A donor with 37 nuclei, in a field

An electron spin 1/2 has H = 100 Sᶻ + Σ A S·I (model values, MHz) with 1 × ³¹P (I = 1/2, A = 6), 12 × ²⁹Si (I = 1/2, A = 4) and 24 × ²⁹Si (I = 1/2, A = 2). Bound the lowest energy E at M = Sᶻ + Σ Iᶻ = −8, 0 and 6.

Bounds are rounded outwards (lower ones down, upper ones up), and the pieces' minima and the coefficients in Hψ/ψ are rounded down. Gains and percentages come from the printed bounds.

A star of bonds has no sign problem, so by Perron–Frobenius each group's total spin K is maximal in the lowest state, K = (1/2, 6, 12). Give each a piece A S·K + βSᶻ − μm, with m = Sᶻ + Kᶻ. These sum to H − μM if Σβ = 100 + 2μ, and then E ≥ μM + the sum of their minima. Their lower Breit–Rabi levels are −A/4 − μm − ½√(A²(K+½)² + 2Aβm + β²), or AK/2 ± β/2 − μm in the stretched states m = ±(K+½). With μ = 0, β = (29, 46, 25) gives E ≥ −16.308 − 35.699 − 24.995 = −77.002 at every M.

Barta's bound is E ≥ min Hψ/ψ for any ψ > 0, with the off-diagonal elements made negative. View a group as 2K qubits with n up, and take ψ = Π zⁿ. To the diagonal energy, flip-flops add −Σ|A|z(2K − n)/2 with the electron up, and −Σ|A|n/(2z) with it down.

M = −8. The basis state Sᶻ = −1/2, Kᶻ = (1/2, 4, −12) gives E ≤ −(100 + 6×1/2 + 4×4 − 2×12)/2 = −47.5. With μ = −1.53 the minima are:
  A = 6, β = 11, at m = 0: −1.5 − ½√(6² + 11²) ≥ −7.765
  A = 4, β = 39.94, at m = 3/2: −1 + 2.295 − ½√(26² + 479.28 + 39.94²) ≥ −24.928
  A = 2, β = 46, at m = −19/2: −0.5 − 14.535 − ½√(25² − 1748 + 46²) ≥ −30.791
So E ≥ −7.765 − 24.928 − 30.791 + 12.24 = −51.244. With z = (3.33, 2.97, 0.598), Hψ/ψ is at least:
  electron up, Σn = 10: −71.122 + 12.99n₁ + 7.94n₂ + 1.598n₃, least at (0, 0, 10): −55.142
  electron down, Σn = 11: −24.5 − 3.901n₁ − 2.674n₂ − 2.673n₃, least at (1, 10, 0): −55.141
So E ≥ −55.142 by Barta. Diagonalizing 44 states certifies [−49.7456, −49.7455], with ⟨Kᶻ⟩ ≈ (0.38, 2.53, −10.45).

M = 0. The basis state Sᶻ = −1/2, Kᶻ = (1/2, 6, −6) gives E ≤ −(100 + 6×1/2 + 4×6 − 2×6)/2 = −57.5. With μ = −1.1 the minima are:
  A = 6, β = 13, at m = 0: −1.5 − ½√(6² + 13²) ≥ −8.659
  A = 4, β = 25.8, at m = 9/2: −1 + 4.95 − ½√(26² + 928.8 + 25.8²) ≥ −19.875
  A = 2, β = 59, at m = −11/2: −0.5 − 6.05 − ½√(25² − 1298 + 59²) ≥ −33.046
So E ≥ −8.659 − 19.875 − 33.046 = −61.58. With z = (3.3, 3.3, 3.3), Hψ/ψ is at least:
  electron up, Σn = 18: −143.8 + 12.9n₁ + 8.6n₂ + 4.3n₃, least at (0, 0, 18): −66.4
  electron down, Σn = 19: −24.5 − 3.91n₁ − 2.607n₂ − 1.304n₃, least at (1, 12, 6): −67.518
So E ≥ −67.518 by Barta. Diagonalizing 52 states certifies [−59.8762, −59.8761], with ⟨Kᶻ⟩ ≈ (0.44, 4.73, −4.70).

M = 6. The basis state Sᶻ = −1/2, Kᶻ = (1/2, 6, 0) gives E ≤ −(100 + 6×1/2 + 4×6)/2 = −63.5. With μ = −0.93 the minima are:
  A = 6, β = 15, at m = 0: −1.5 − ½√(6² + 15²) ≥ −9.578
  A = 4, β = 20.14, at m = 9/2: −1 + 4.185 − ½√(26² + 725.04 + 20.14²) ≥ −18.068
  A = 2, β = 63, at m = −1/2: −0.5 − 0.465 − ½√(25² − 126 + 63²) ≥ −34.387
So E ≥ −9.578 − 18.068 − 34.387 − 5.58 = −67.613. With z = (4.07, 4.46, 9.93), Hψ/ψ is at least:
  electron up, Σn = 24: −333.07 + 15.21n₁ + 10.92n₂ + 10.93n₃, least at (0, 12, 12): −70.87
  electron down, Σn = 25: −24.5 − 3.738n₁ − 2.449n₂ − 1.101n₃, least at (1, 12, 12): −70.838
So E ≥ −70.87 by Barta. Diagonalizing 51 states certifies [−65.8705, −65.8704], with ⟨Kᶻ⟩ ≈ (0.46, 5.20, 0.81).

Each bound's distance from the upper end of E's enclosure, relative to that end's gain below the basis state. The last two bounds optimize a log ψ that is quadratic in the n's:
M | gain | pieces | Barta | quadratic, lower | quadratic, upper
−8 | 2.2455 | 67% | 240% | −49.89 (6.4%) | −49.7418 (0.16%)
0 | 2.3761 | 72% | 322% | −60.56 (29%) | −59.8668 (0.39%)
6 | 2.3704 | 74% | 211% | −66.51 (27%) | −65.8642 (0.26%)